Carrying a lower bound's operators from one geometry to the next: 8 electrons in 6 orbitals of guanidine with the three bonds at C in one plane

Guanidine (CH₅N₃, SMILES NC(N)=N, with its heavy atoms numbered from the left), with the three bonds at C in one plane. Bond lengths in Å: N1–C 1.39; C–N4 1.27. We keep 8 electrons in 6 delocalized RHF/6-31G orbitals, named by their main parts, and freeze the other 24. Filled in the mean field: 1 = σ(N1–C), 2 = sp(N1) + π(C–N4) − sp(N3), 3 = sp(N1) + sp(N3), 4 = sp(N1) − π(C–N4) − sp(N3). Empty: 5 = π*(C–N4), 6 = σ*(N1–C).

Let a_p and b_p remove an up and a down electron from orbital p, and E_pq = a_p†a_q + b_p†b_q. Then H = Σ h_pq E_pq + ½ Σ (pq|rs) (E_pq E_rs − δ_qr E_ps) is defined by these rounded integrals, with h_pq = h_qp and (pq|rs) = (qp|rs) = (rs|pq). Any others are set to zero. That can drop small repulsion integrals, apart from their mean field, which we add to h. With that and the rounding, this H is only a model of the active space. Energies are in millihartree.
h11 = −3991, h22 = −2982, h33 = −2821, h44 = −2524, h55 = −2581, h66 = −2826, h12 = 19, h14 = −9, h15 = −8, h16 = −66, h23 = −188, h24 = −66, h25 = −206, h26 = −7, h34 = −142, h35 = 97, h36 = −30, h45 = 240, h46 = −18, h56 = 8
(11|11) = 771, (11|22) = 422, (11|33) = 414, (11|44) = 326, (11|55) = 438, (11|66) = 694, (22|22) = 384, (22|33) = 379, (22|44) = 337, (22|55) = 395, (22|66) = 423, (33|33) = 448, (33|44) = 295, (33|55) = 316, (33|66) = 402, (44|44) = 415, (44|55) = 409, (44|66) = 343, (55|55) = 508, (55|66) = 466, (66|66) = 683
(12|12) = 33, (13|13) = 28, (15|15) = 20, (16|16) = 165, (23|23) = 138, (24|24) = 86, (25|25) = 72, (26|26) = 18, (34|34) = 77, (35|35) = 36, (36|36) = 16, (45|45) = 103, (46|46) = 8, (56|56) = 30
(11|13) = −9, (11|16) = 46, (11|23) = 115, (11|24) = 23, (11|25) = 61, (11|26) = 8, (11|34) = 77, (11|35) = −48, (11|36) = 15, (11|45) = −74, (11|46) = 15, (22|16) = −13, (22|24) = 14, (22|25) = 29, (22|36) = 8, (22|45) = −41, (33|13) = 9, (33|14) = 10, (33|16) = 50, (33|24) = 85, (33|25) = −18, (33|45) = −74, (44|16) = −21, (44|23) = −8, (44|24) = −63, (44|25) = −14, (44|45) = 67, (55|12) = −8, (55|13) = −13, (55|14) = −8, (55|16) = −76, (55|24) = −68, (55|25) = 64, (55|26) = 14, (55|36) = 15, (55|45) = 10, (66|12) = −12, (66|13) = −15, (66|16) = 13, (66|23) = 94, (66|25) = 68, (66|34) = 65, (66|35) = −43, (66|36) = 10, (66|45) = −69, (66|46) = 11
(12|13) = 26, (12|15) = 12, (12|16) = 9, (12|25) = −8, (12|34) = 8, (12|36) = 11, (12|46) = 12, (12|56) = −25, (13|14) = 11, (13|16) = 16, (13|23) = 11, (13|24) = 9, (13|25) = −11, (13|34) = 10, (13|36) = 12, (13|46) = 9, (13|56) = −13, (14|16) = 13, (14|23) = 9, (14|24) = 8, (15|26) = −15, (15|56) = −20, (16|23) = 62, (16|24) = 47, (16|25) = −56, (16|26) = −14, (16|34) = 45, (16|35) = −34, (16|36) = −15, (23|34) = 102, (23|35) = −66, (24|25) = −20, (24|45) = −65, (25|26) = 8, (25|36) = 8, (25|45) = −40, (26|36) = 11, (26|56) = 11, (34|35) = −51, (36|46) = 8, (46|56) = −11

E₀ is the lowest energy of this finite-basis H for 8 electrons with total spin 0. ⟨H⟩ is linear in the moments γ_pq = ⟨E_pq⟩ and Γ(pq|rs) = ⟨E_pq E_rs⟩ − δ_qr γ_ps, the spin-free one- and two-electron reduced density matrices (RDMs). As H is real, we can take the state to be real, with γ_pq = γ_qp and Γ(pq|rs) = Γ(rs|pq) = Γ(qp|sr). Minimizing ⟨H⟩ over all values of the moments that meet a chosen set of necessary conditions is a semidefinite program, and gives a lower bound (the variational 2-RDM method, or bootstrap).

Our operators are the excitations E_pq, the triplet excitations M_pq = √6 b_p†a_q, the singlet pairs S_pq = b_q a_p + b_p a_q, the triplet pairs T_pq = √6 a_q a_p, the hole pairs S† and T†, and c_p = √2 a_p and c†. The square roots only clear fractions. Averaging a state over all directions of its spin leaves γ and Γ unchanged, so we always do so, for trial states too. Then γ and Γ determine the averages of our operators' products. Normal ordering gives
⟨S_pq†S_rs⟩ = Γ(pr|qs) + Γ(ps|qr)
⟨T_pq†T_rs⟩ = Γ(pr|qs) − Γ(ps|qr)
For holes, add 2δ_pq w_rs + 2δ_rs w_pq − δ_ps w_rq − δ_rq w_ps to each Γ(pq|rs), where w = δ − γ.

The N-representability conditions that we impose are:
- Sum rules, two for the number of electrons and one for the total spin: Σ γ_pp = 8, Σ_r Γ(pq|rr) = 7γ_pq and Σ_r Γ(pr|rq) = −2γ_pq.
- Box bounds: 0 ≤ γ_pp ≤ 2, 0 ≤ Γ(pp|qq) ≤ 4, and any other γ is within ±1 and Γ within ±2.
- ⟨A†A⟩ ≥ 0 for each single operator A above.
- The square O†O has ⟨O†O⟩ ≥ 0 for every real combination O of the operators in a chosen basis, so that their moment matrix ⟨A†B⟩ is positive semidefinite. It has a block for each type of operator, and the constant 1 counts as type E. Complete blocks give the P (S, T), Q (S†, T†) and G (E, M) conditions.

This H is small enough to diagonalize, so we do that first. To make a trial state, we take the main kets of the exact lowest state, and optimize and round their amplitudes. This trial state, which we don't normalize, gives an upper bound. In its kets, pq creates the singlet pair a_p†b_q† + a_q†b_p†, and pp creates a_p†b_p†.
ψ = 500|11 22 33 44⟩ − 63|11 22 33 55⟩ − 34|22 33 44 66⟩ − 26|11 33 44 55⟩ − 25|11 24 33 55⟩ − 11|11 22 44 55⟩ − 9|11 22 33 45⟩ + 9|11 25 33 44⟩ + 9|16 22 35 44⟩ + 9|16 25 33 44⟩ − 6|12 33 44 56⟩ + 5|11 22 35 44⟩ − 5|11 33 44 66⟩ − 4|11 22 44 66⟩ − 4|12 33 44 66⟩ − 4|13 22 44 66⟩ − 4|22 33 44 55⟩ + 4|22 33 55 66⟩ + 3|11 23 44 66⟩ − 3|11 25 36 44⟩ − 3|11 33 44 56⟩ + 3|33 44 55 66⟩ + 2|11 22 34 66⟩ − 2|16 22 33 55⟩ + 2|24 33 55 66⟩ + |16 22 34 55⟩ − |16 22 44 55⟩ + |16 24 33 55⟩ + |22 33 45 66⟩ + |22 35 44 66⟩
Its energy is U ≈ −14691.515, and its correlation energy, counted from its first ket, is 42. The orbitals hold 1.99, 1.99, 2.00, 1.96, 0.05 and 0.01 electrons. By the gap we mean U minus the lower bound, and by a gain or loss a rise or fall of the lower bound. We also solve with complete blocks beforehand, and use that bound and E₀ to judge our progress and decide when to stop.

We start with these operators in the basis:
Complete blocks: E, M, S, T
The bound is then −14701.17.

At each step we look for single operators or small groups that would rule out the current minimizer, and shortlist them, mainly by cheap estimates that use ψ. We try each candidate by solving again, and keep the one that raises the bound most per operator. Those that we show or work through are picked afterwards: the winner, and a sample that favours large gains and violations. Choices are made before rounding, and ties or very near ties are broken arbitrarily. Gains, losses and computed bounds follow from the rounded gaps, so a very small gain or loss shows as zero. Moments, matrix entries, weights and other diagnostics are each rounded from unrounded values, so they can disagree in the last digits, or show as zero when small. Numbers are computed in floating point unless they are called proved. Proved bounds are rounded outwards, and the windows between them come from the printed numbers, as do percentages. By the minimizer we mean the optimal moments, taken near their analytic centre if they aren't unique.

The dual solution is a certificate: it writes ⟨H⟩ as the bound plus nonnegative terms, such as weighted squares. A term's slack is its value in ψ, so the slacks add up to the gap and show where the bound, or ψ, falls short. In a tight certificate, an operator's square can therefore have a large weight only if the operator nearly annihilates ψ. A certificate's split into squares isn't unique, so squares that we quote in different places can come from different splits. If a square averages to −v at the minimizer, forcing it up to zero should raise the bound by about kv²/2, where k is its stiffness. A new operator often gains more than that, since it allows other squares too. One extra solve gives the stiffness of every square: 1/k = gᵀ(∇²Φ)⁻¹g, where g is the gradient of that average with respect to the independent moments, and Φ = −μ Σ log det is the interior-point solver's barrier, summed over the blocks and scalar inequalities, at the central path's point with μ = gap/200.

Step 1. The gap is 9.65. We try 12 candidates, and show 7.
Slack in each block or other part of the certificate, leaving out any that rounds to zero: single operators 0.2, E 6.5, M 1.9, S 1.1.
Terms with most slack, taking at most one from each block: the square of E44 + 0.98 E55 + 0.93 E45 − 3.32 + … with weight 123 has 2.7; the square of S55 + 0.7 S66 − 0.18 S45 + 0.14 S44 + … with weight 28 has 1.0; the square of M35 − M66 − 0.87 M25 − 0.47 M24 + … with weight 14 has 0.6.
(a) The minimizer has Γ(34|34) = −0.020 (0.005 in ψ; coefficient 77 in ⟨H⟩, counting every term with this moment), Γ(35|35) = −0.15 (−0.04 in ψ; coefficient 36 in ⟨H⟩), Γ(44|44) = 1.934 (1.958 in ψ), γ33 = 1.983, γ44 = 1.954, γ55 = 0.08, Γ(33|33) = 1.980, Γ(45|45) = −0.28 and Γ(55|55) = 0.08. For O = S44† + 0.8 S33† + 0.2 S55†,
⟨O†O⟩ = [4 − 4γ44 + 2Γ(44|44)] + 0.64[4 − 4γ33 + 2Γ(33|33)] + 0.04[4 − 4γ55 + 2Γ(55|55)] + 3.2Γ(34|34) + 0.8Γ(45|45) + 0.64Γ(35|35) = 0.052 + 0.018 + 0.154 − 0.064 − 0.224 − 0.096 = −0.160, against 0.013 in ψ.
Adding S33†, S44† and S55† would give the enlarged matrix the lowest eigenvalue −0.10, whose eigenvector's square has stiffness 320, which suggests a gain of 1.6. They gain 2.21.
(b) The minimizer has Γ(45|45) = −0.282 (−0.24 in ψ; coefficient 103 in ⟨H⟩). For O = S44† + 0.15 S55†,
⟨O†O⟩ = [4 − 4γ44 + 2Γ(44|44)] + 0.0225[4 − 4γ55 + 2Γ(55|55)] + 0.6Γ(45|45) = 0.052 + 0.086 − 0.169 = −0.031, against 0.0024 in ψ.
Adding S44† and S55† would give eigenvalue −0.031 and stiffness 1100, so we expect 0.53. They gain 0.67.
(c) The minimizer has γ55 = 0.082 (0.053 in ψ) and γ24 = 0.008 (0.018 in ψ; coefficient −132 in ⟨H⟩). For A = T25† and B = T45†,
⟨A†A⟩ = 6 − 3γ22 − 3γ55 + Γ(22|55) − Γ(25|52) = 0.001
⟨A†B⟩ = −3γ24 + Γ(24|55) − Γ(25|54) = 0.035, ⟨B†B⟩ = 6 − 3γ44 − 3γ55 + Γ(44|55) − Γ(45|54) = 0
So O = A − B has ⟨O†O⟩ = −0.069, against 0.0020 in ψ.
Adding T25† and T45† would give eigenvalue −0.035 and stiffness 1400, so we expect 0.86. They gain 1.07.
Gains from other candidates: S11† and S66† → 0.26; S22†, S24†, S33† and S44† → 0.87; S22†, S33†, S44† and S55† → 3.48; T23† and T34† → 1.00.
We keep S22†, S33†, S44† and S55†. To see why S44† and S55† go together, note that S44†|11 22 33 55⟩ = S55†|11 22 33 44⟩. These kets have amplitudes −63 and 500 in ψ, so they cancel in S44† + 0.13 S55†. Its square averages to 0.00022 in ψ, against 0.062 for S44† alone. The new certificate has S55† in the square of S33† + 0.82 S44† + 0.71 S22† + 0.18 S55†, with weight 30, and its cross terms with S55† supply 22 of the coefficient 36 of Γ(35|35) in ⟨H⟩.

In tables, O combines the new operators, and perhaps some already in the basis, so that its square has a negative average at the minimizer.

Steps 2 to 5, showing only what we keep:
step | gap | add | O | ⟨O†O⟩ | in ψ | gain
2 | 6.17 | S24† | S24† − 0.8 S44† − 0.15 S55† | −0.021 | 0.0001 | 1.11
3 | 5.06 | S11†, S66† | S11† + 0.6 S44† + 0.1 S55† + 0.1 S66† | −0.037 | 0.0053 | 0.94
4 | 4.12 | S45† | S45† − 0.7 S24† − 0.7 S33† | −0.012 | 0.0002 | 0.34
5 | 3.78 | S23†, S34† | S34† + 0.8 S23† + 0.7 S11† + 0.1 S66† | −0.020 | 0.0079 | 0.80

With 10 operators added, the gap is 2.978. We stop here, and accept this gap against the 1.295 that complete blocks would leave. We try removing each operator in turn, and drop 33 that add little. We keep these, with a gap of 3.21:
Block E: all but E13, E33 and E64
Block M: all but M33 and M64
Block S: S11, S22, S24, S25, S44, S45, S55, S66
Block S†: S11†, S22†, S23†, S24†, S33†, S34†, S44†, S45†, S55†, S66†

The sum-of-squares certificate for the conditions that we chose, rounded to rational numbers and verified in exact arithmetic, proves E₀ ≥ −14694.73. These are some of its main squares:
weight | operator | slack
554 | E16 − 0.19 E25 − 0.18 E55 + 0.12 E11 + … | 0.28
149 | S24† − 0.4 S34† − 0.4 S44† + 0.26 S33† + … | 0.01
138 | E25 + 0.36 E11 + 0.36 E66 − 1.02 + … | 0.09
93 | M16 − 0.45 M25 + 0.39 M66 + 0.26 M11 + … | 0.14
Since E16 puts an electron into the nearly full σ(N1–C), it nearly annihilates ψ, and its square averages to only 0.017 there.
Since S24† puts an electron into the nearly full orbital 2, it nearly annihilates ψ, and its square averages to only 0.010 there.
The sum E11 + E66 counts the electrons in σ(N1–C) and σ*(N1–C) together, and that number fluctuates much less than its parts: its variance is 0.0017 in ψ, against 0.023 for E11 alone.

With the trial state, we have proved −14694.73 ≤ E₀ ≤ −14691.51, a window of 3.22, or 7.7% of ψ's correlation energy. Our earlier diagonalization gave E₀ ≈ −14691.74, so the lower bound is off by 2.99 and the upper by 0.23.

The next geometry: 8 electrons in 6 orbitals of guanidine with the three bonds at C each 8° out of plane. We number each geometry's orbitals to match the last as well as we can, by their names, integrals and mean-field density, and carry each operator over by those numbers. H now has these integrals:
h11 = −4000, h22 = −2998, h33 = −2812, h44 = −2527, h55 = −2590, h66 = −2815, h12 = 17, h13 = −13, h14 = −9, h15 = −39, h16 = −80, h23 = −191, h24 = −66, h25 = −197, h26 = 11, h34 = −122, h35 = 94, h36 = −29, h45 = 222, h46 = −47, h56 = −48
(11|11) = 772, (11|22) = 434, (11|33) = 409, (11|44) = 324, (11|55) = 438, (11|66) = 688, (22|22) = 384, (22|33) = 375, (22|44) = 338, (22|55) = 397, (22|66) = 432, (33|33) = 446, (33|44) = 302, (33|55) = 315, (33|66) = 395, (44|44) = 410, (44|55) = 404, (44|66) = 343, (55|55) = 506, (55|66) = 467, (66|66) = 675
(12|12) = 36, (13|13) = 27, (15|15) = 21, (16|16) = 162, (23|23) = 133, (24|24) = 86, (25|25) = 76, (26|26) = 18, (34|34) = 81, (35|35) = 35, (36|36) = 15, (45|45) = 101, (46|46) = 10, (56|56) = 33
(11|12) = −12, (11|15) = 24, (11|16) = 46, (11|23) = 114, (11|24) = 24, (11|25) = 56, (11|34) = 74, (11|35) = −52, (11|36) = 25, (11|45) = −68, (11|46) = 19, (11|56) = 30, (22|23) = 11, (22|24) = 10, (22|25) = 32, (22|45) = −38, (33|12) = 11, (33|13) = 13, (33|14) = 12, (33|16) = 46, (33|24) = 84, (33|25) = −17, (33|34) = −15, (33|45) = −70, (33|46) = 11, (33|56) = 10, (44|16) = −22, (44|23) = −19, (44|24) = −59, (44|25) = −14, (44|35) = 12, (44|45) = 63, (44|56) = −17, (55|12) = −17, (55|13) = −14, (55|15) = −10, (55|16) = −71, (55|24) = −68, (55|25) = 66, (55|26) = 12, (55|34) = 11, (55|36) = 14, (55|45) = 10, (66|12) = −14, (66|15) = 19, (66|23) = 88, (66|25) = 64, (66|34) = 62, (66|35) = −46, (66|36) = 19, (66|45) = −62, (66|46) = 17, (66|56) = 21
(12|13) = 27, (12|15) = 12, (12|16) = 11, (12|25) = −15, (12|36) = 11, (12|46) = 11, (12|56) = −24, (13|14) = 11, (13|16) = 20, (13|23) = 18, (13|25) = −11, (13|34) = 14, (13|36) = 12, (13|56) = −10, (14|16) = 12, (14|24) = 10, (15|16) = 14, (15|26) = −16, (15|56) = −14, (16|23) = 64, (16|24) = 46, (16|25) = −59, (16|26) = −10, (16|34) = 41, (16|35) = −32, (16|36) = −11, (16|56) = 20, (23|34) = 100, (23|35) = −63, (23|56) = 20, (24|25) = −20, (24|34) = −16, (24|45) = −64, (24|56) = 13, (25|36) = 11, (25|45) = −41, (25|46) = 10, (26|36) = 10, (34|35) = −49, (34|45) = 13, (45|46) = −15, (45|56) = −16

As before, we first diagonalize H, solve with complete blocks, and make a trial state:
ψ = 500|11 22 33 44⟩ − 64|11 22 33 55⟩ − 33|22 33 44 66⟩ − 29|11 33 44 55⟩ − 26|11 24 33 55⟩ − 12|11 22 33 45⟩ − 11|11 22 44 55⟩ + 10|11 25 33 44⟩ + 9|16 25 33 44⟩ + 8|16 22 35 44⟩ + 7|11 22 33 56⟩ − 6|12 33 44 56⟩ − 5|11 33 44 66⟩ − 5|22 33 44 55⟩ − 4|11 22 44 66⟩ − 4|11 25 33 46⟩ − 4|11 25 36 44⟩ − 4|22 33 44 56⟩ + 4|22 33 55 66⟩ + 3|11 23 44 66⟩ − 3|12 33 44 66⟩ − 3|13 22 44 66⟩ + 3|33 44 55 66⟩ + 2|11 22 34 55⟩ − 2|16 22 33 55⟩ + 2|24 33 55 66⟩ + |16 22 34 55⟩ + |16 24 33 55⟩ + |22 33 45 66⟩ + |22 35 44 66⟩
Its energy is U ≈ −14702.926, and its correlation energy, counted from its first ket, is 43. The orbitals hold 1.99, 1.98, 2.00, 1.96, 0.06 and 0.01 electrons.

With the same 86 operators, the bound is −14708.14 and the gap is 5.21. This is what removing some of them would lose, for the last H and for this one:
operator | loss before | loss now
E24 | 0.59 | 0.67
E36 | 0.71 | 0.66
E52 | 10.61 | 12.33
M24 | 0.37 | 0.22
M34 | 0.12 | 0.10
M44 | 0.16 | 0.23
S23† | 0.68 | 1.14
S24† | 1.32 | 1.27

Step 1. The gap is 5.21. We try 29 candidates, and show 9.
Slack by part: single operators 0.2, E 2.9, M 1.6, S 0.1, S† 0.4.
Terms with most slack: the square of E16 + 0.62 E66 + 0.61 E11 − 0.46 E55 + … with weight 183 has 1.1; the square of M56 + 0.96 M66 − 0.84 M31 − 0.79 M45 + … with weight 13 has 0.5.
The off-diagonal moments that lower the minimizer's energy most, relative to ψ, are Γ(11|35) = 0.029 (0.000 in ψ; coefficient −104 in ⟨H⟩), Γ(11|46) = −0.06 (0.00 in ψ; coefficient 38 in ⟨H⟩), Γ(16|16) = −0.142 (−0.131 in ψ; coefficient 162 in ⟨H⟩) and Γ(33|46) = −0.06 (0.00 in ψ; coefficient 22 in ⟨H⟩).
add | lowest eigenvector of the enlarged matrix | eigenvalue −v | eigenvector's square in ψ | k | kv²/2 | gain
E64 | 0.7 E25 − 0.5 E45 + 0.3 E46 + 0.06 E64 + … | −0.0062 | 0.0037 | 32000 | 0.62 | 0.93
M64 | 0.7 M45 − 0.4 M46 − 0.3 M44 + 0.04 M64 + … | −0.0088 | 0.0074 | 5200 | 0.20 | 0.34
S14 | 0.7 S66 + 0.7 S55 + 0.1 S44 + 0.022 S14 + … | −0.00095 | 0.0057 | 7400 | <0.01 | 0.01
S12† | 0.7 S12† + 0.6 S44† + 0.3 S22† − 0.2 S24† + … | −0.015 | 0.0049 | 1200 | 0.14 | 0.19
S12†, S13†, S56† | 0.7 S44† + 0.6 S12† + 0.3 S13† − 0.2 S24† + … | −0.033 | 0.0035 | 780 | 0.42 | 1.36
S12†, S56† | 0.7 S44† + 0.6 S12† − 0.2 S24† + 0.2 S22† + … | −0.030 | 0.0033 | 950 | 0.43 | 1.14
S35† | 0.6 S23† − 0.5 S35† + 0.4 S33† + 0.4 S34† + … | −0.0017 | 0.00086 | 23000 | 0.03 | 0.08
S56† | 0.8 S44† − 0.3 S11† − 0.3 S24† − 0.07 S56† + … | −0.010 | 0.0039 | 8900 | 0.45 | 0.94
T16†, T25† | 0.7 T16† − 0.7 T25† | −0.0071 | 0.00014 | 15000 | 0.38 | 0.51
We keep S56†, which puts a singlet pair into π*(C–N4) and σ*(N1–C).

Step 2. The gap is 4.27. We try 29 candidates, and show 9.
add | eigenvector | −v | in ψ | k | kv²/2 | gain
E13 | 0.6 E25 + 0.4 E26 − 0.3 E36 − 0.3 E13 + … | −0.00072 | 0.0018 | 25000 | 0.01 | 0.05
E64 | 0.8 E25 − 0.3 E45 + 0.3 E15 + 0.05 E64 + … | −0.0041 | 0.0022 | 36000 | 0.30 | 0.50
M64 | 0.6 M45 + 0.5 M36 + 0.3 M25 + 0.022 M64 + … | −0.0023 | 0.0032 | 15000 | 0.04 | 0.08
S56 | 0.8 S66 + 0.5 S55 − 0.3 S56 + 0.08 S44 + … | −0.0011 | 0.0032 | 8800 | 0.01 | 0.01
S12† | 0.7 S12† + 0.6 S44† + 0.2 S22† − 0.2 S24† + … | −0.017 | 0.0007 | 980 | 0.14 | 0.20
S13† | 0.7 S13† + 0.6 S44† + 0.3 S22† − 0.2 S24† + … | −0.011 | 0.0006 | 750 | 0.05 | 0.18
S15† | 0.7 S45† + 0.5 S44† + 0.3 S15† + 0.3 S34† + … | −0.00058 | 0.0013 | 24000 | <0.01 | 0.01
S26† | 0.6 S45† + 0.5 S23† + 0.4 S24† − 0.3 S26† + … | −0.00094 | 0.0014 | 30000 | 0.01 | 0.03
T16†, T25† | 0.7 T16† − 0.7 T25† | −0.0069 | 0.00014 | 17000 | 0.40 | 0.50
We keep E64.

With 2 operators added, the gap is 3.77. We stop here, and accept this gap against the 1.548 that complete blocks would leave. We try removing each operator in turn, and drop 9 that add little. We keep these, with a gap of 3.93:
Block E: all but E13, E14 and E33
Block M: all but M33 and M64
Block S†: S11†, S22†, S23†, S24†, S33†, S34†, S44†, S45†, S55†, S56†, S66†

The sum-of-squares certificate for the conditions that we chose, rounded to rational numbers and verified in exact arithmetic, proves E₀ ≥ −14706.86. These are some of its main squares:
weight | operator | slack
536 | E16 − 0.19 E25 − 0.16 E55 + 0.14 E11 + … | 0.42
173 | E25 + 0.2 E11 + 0.2 E66 − 0.56 + … | 0.13
100 | M16 + 0.41 M66 − 0.37 M25 + 0.28 M11 + … | 0.12
42 | S44† + 0.78 S22† + 0.69 S33† + 0.2 S55† + … | 0.12
The sum E11 + E66 counts the electrons in σ(N1–C) and σ*(N1–C) together, and that number fluctuates much less than its parts: its variance is 0.0024 in ψ, against 0.022 for E11 alone.

With the trial state, we have proved −14706.86 ≤ E₀ ≤ −14702.92, a window of 3.94, or 9.2% of ψ's correlation energy. Our earlier diagonalization gave E₀ ≈ −14703.36, so the lower bound is off by 3.50 and the upper by 0.44.

Here is a summary, with the gap that each H has if we give it the final basis, or complete blocks:
angle out of plane at C in degrees | gap at first | added | dropped | kept | gap then | with the final basis | with complete blocks
0 | 9.65 | 10 | 33 | 86 | 3.21 | 3.47 | 1.295
8 | 5.21 | 2 | 9 | 79 | 3.93 | 3.93 | 1.548